Lehmann's bounds on four ¹Σ⁺ levels of Li₂He⁶⁺ (line with spacings R and 3R/2, R = 1 bohr)

Two electrons move in the continuum around fixed nuclei: Li(1), Li(2) and He lie on a line in that order, with spacings R and 3R/2, where R = 1. In atomic units Ĥ = h₁ + h₂ + 1/r₁₂, with h = −∇²/2 − 3/r_Li(1) − 3/r_Li(2) − 2/r_He. Energies omit the nuclear repulsion, 9/1 + 6/1.5 + 6/2.5 = 15.4. The point group is C∞v, of whose rotations about the z axis only multiples of 45° are used to sort the states. In the sector ¹Σ⁺ (totally symmetric), the levels are E₀ ≤ E₁ ≤ …, with each multiplet counted once. Enclose the lowest few together.

Energy bounds are rounded outwards (lower ones and ρ down, upper ones up), and certified gaps are rounded up. Heights above E₀ and their percentages come from the printed bounds.

The states of h below −2.3 are counted by the eigenvalues above 1 of its Birman–Schwinger kernel. Expanding that in 1518 Sturmians, with a bound on the rest, shows that eigenvalue number 16 is at most 0.964, so there are only 15: 7×σ + 3×π + δ. Gaussian orbitals |i⟩ approximate those, and 2×π + 4×σ more allow for correlation. Bounds on their residuals prove h ≥ Σ eᵢ|i⟩⟨i| − 2.3(1 − P), where P projects on all 23. These are the main ones used below, with their radius about the centre of charge, their mean inverse distance from each kind of centre (which shows where they sit) and their e:

orbital | √⟨r²⟩ | ⟨1/r_Li(1)⟩ | ⟨1/r_Li(2)⟩ | ⟨1/r_He⟩ | e
1σ | 0.739 | 1.78 | 2.38 | 0.56 | −9.281
2σ | 0.977 | 2.37 | 1.83 | 0.55 | −7.405
3σ | 1.50 | 0.52 | 0.87 | 1.99 | −5.195
4σ | 1.7 | 0.78 | 0.83 | 0.59 | −3.621
5σ | 1.8 | 0.91 | 0.89 | 0.57 | −3.126

Without repulsion a configuration has its bare energy, the sum of its e. A state with an electron outside P is only known to lie above −9.281 − 2.3 = −11.581, a ceiling on every bound from these orbitals. Bazley's projection restores part of the repulsion: by Cauchy–Schwarz, 1/r₁₂ is at least the operator that is (Q r₁₂ Q)⁻¹ on a set Q of configurations and 0 elsewhere, so that replacement lowers every level.

Alone in Q, a configuration is lifted by 1/⟨r₁₂⟩, which is less than its true ⟨1/r₁₂⟩, while the others stay at their bare energies. The lowest few are:

sector | configuration | bare | ⟨r₁₂⟩ | bare + 1/⟨r₁₂⟩ | ⟨1/r₁₂⟩
¹Σ⁺ | (1σ)² | −9.281 − 9.281 = −18.562 | 0.8247 | −17.35 | 1.63
¹Σ⁺ | 1σ 2σ | −9.281 − 7.405 = −16.686 | 0.7157 | −15.29 | 1.92
¹Σ⁺ | (2σ)² | −7.405 − 7.405 = −14.810 | 1.005 | −13.81 | 1.48
¹Σ⁺ | 1σ 3σ | −9.281 − 5.195 = −14.476 | 1.797 | −13.92 | 0.721
¹Σ⁺ | 1σ 4σ | −9.281 − 3.621 = −12.902 | 1.639 | −12.29 | 0.805
¹Σ⁺ | 2σ 3σ | −7.405 − 5.195 = −12.600 | 1.927 | −12.08 | 0.700
¹Σ⁺ | 1σ 5σ | −9.281 − 3.126 = −12.407 | 1.619 | −11.79 | 0.904

That projection supplies a ρ ≤ Eₙ. Take the lowest n Ritz functions ψ of K correlated Gaussians, with upper bounds λ and residuals r = (Ĥ − λ)ψ. If their matrix of (Ĥ − x)(Ĥ − ρ) has k negative eigenvalues, then at least k levels lie between x and ρ, so Eₙ₋ₖ > x. That is Lehmann's bound. Even with half its kinetic energy, h is certified to stay above −14.7. So with T the electrons' kinetic energy and any s > 0, Ĥ + c ≥ (T + s)/2 for c = 29.4 + s/2. Dividing the product by Ĥ + c gives a weighted bound, in which (ρ + c)μ takes the place of ‖r‖² when x is near λ, for a certified μ ≥ 2⟨r|(T + s)⁻¹|r⟩. For comparison, "one by one" estimates the gap from applying that to single functions from the top down, each taking as its ρ the better of the result for the level above and Bazley's bound on it.

¹Σ⁺ has 11·12/2 (σ⊗σ) + 5·6/2 (π⊗π) + 1·2/2 (δ⊗δ) = 82 configurations. With Q made from the lowest orbitals:

orbitals | size of Q | E₀ ≥ | E₁ ≥ | E₂ ≥ | E₃ ≥ | E₄ ≥
1 | 1 | −17.350 | −16.686 | −14.810 | −14.476 | −12.902
2 | 3 | −17.289 | −15.274 | −14.476 | −13.709 | −12.902
3 | 6 | −17.276 | −15.260 | −13.881 | −13.671 | −12.902
5 | 7 | −17.267 | −15.260 | −13.881 | −13.669 | −12.902
8 | 13 | −17.244 | −15.245 | −13.877 | −13.665 | −12.407
15 | 35 | −17.229 | −15.200 | −13.853 | −13.613 | −12.248
19 | 56 | −17.188 | −15.152 | −13.847 | −13.542 | −12.204
23 | 82 | −17.152 | −15.070 | −13.815 | −13.511 | −12.188

Take n = 4, ρ = −12.188, s = 5 and c = 31.9. In brackets is each Ritz value's gap to its weighted lower bound, with both rounded outwards:

K | λ₀ | λ₁ | λ₂ | λ₃ | seconds
8 | −16.666 (9.136) | −14.609 (8.537) | −12.968 (5.524) | −12.702 (4.982) | 0.2
16 | −16.973 (0.918) | −14.804 (2.853) | −13.560 (3.590) | −13.226 (2.821) | 0.4
32 | −17.031 (0.266) | −14.877 (0.549) | −13.712 (1.256) | −13.330 (1.387) | 0.8
64 | −17.054 (0.043) | −14.903 (0.115) | −13.759 (0.233) | −13.369 (0.312) | 2.3
128 | −17.0581 (0.0053) | −14.909 (0.014) | −13.767 (0.032) | −13.377 (0.040) | 7.5
256 | −17.05862 (0.00056) | −14.9100 (0.0014) | −13.7684 (0.0036) | −13.3779 (0.0044) | 28

At K = 256, the certified gaps compare with the estimates from the matrix's diagonal alone:

level | ‖r‖²/(ρ − λ) | unweighted gap | μ(ρ + c)/(ρ − λ) | weighted gap | one by one
E₀ | 2.02/4.87062 ≈ 0.41 | 0.43 | 0.000137·19.712/4.87062 ≈ 0.00055 | 0.00056 | 0.0011
E₁ | 2.02/2.7220 ≈ 0.74 | 0.79 | 0.000185·19.712/2.7220 ≈ 0.0013 | 0.0014 | 0.0030
E₂ | 1.86/1.5804 ≈ 1.2 | 1.7 | 0.000278·19.712/1.5804 ≈ 0.0035 | 0.0036 | 0.013
E₃ | 2.41/1.1899 ≈ 2.0 | 1.6 | 0.000258·19.712/1.1899 ≈ 0.0043 | 0.0044 | 0.0043

level | leading configurations (uncertified) | best enclosure | height above E₀
E₀ | (1σ)² 97% | [−17.05918, −17.05862] | —
E₁ | 1σ 2σ 94% | [−14.9114, −14.9100] | [2.14722, 2.14918] (±0.046%)
E₂ | 1σ 3σ 91% | [−13.7720, −13.7684] | [3.28662, 3.29078] (±0.063%)
E₃ | (2σ)² 90% | [−13.3823, −13.3779] | [3.67632, 3.68128] (±0.067%)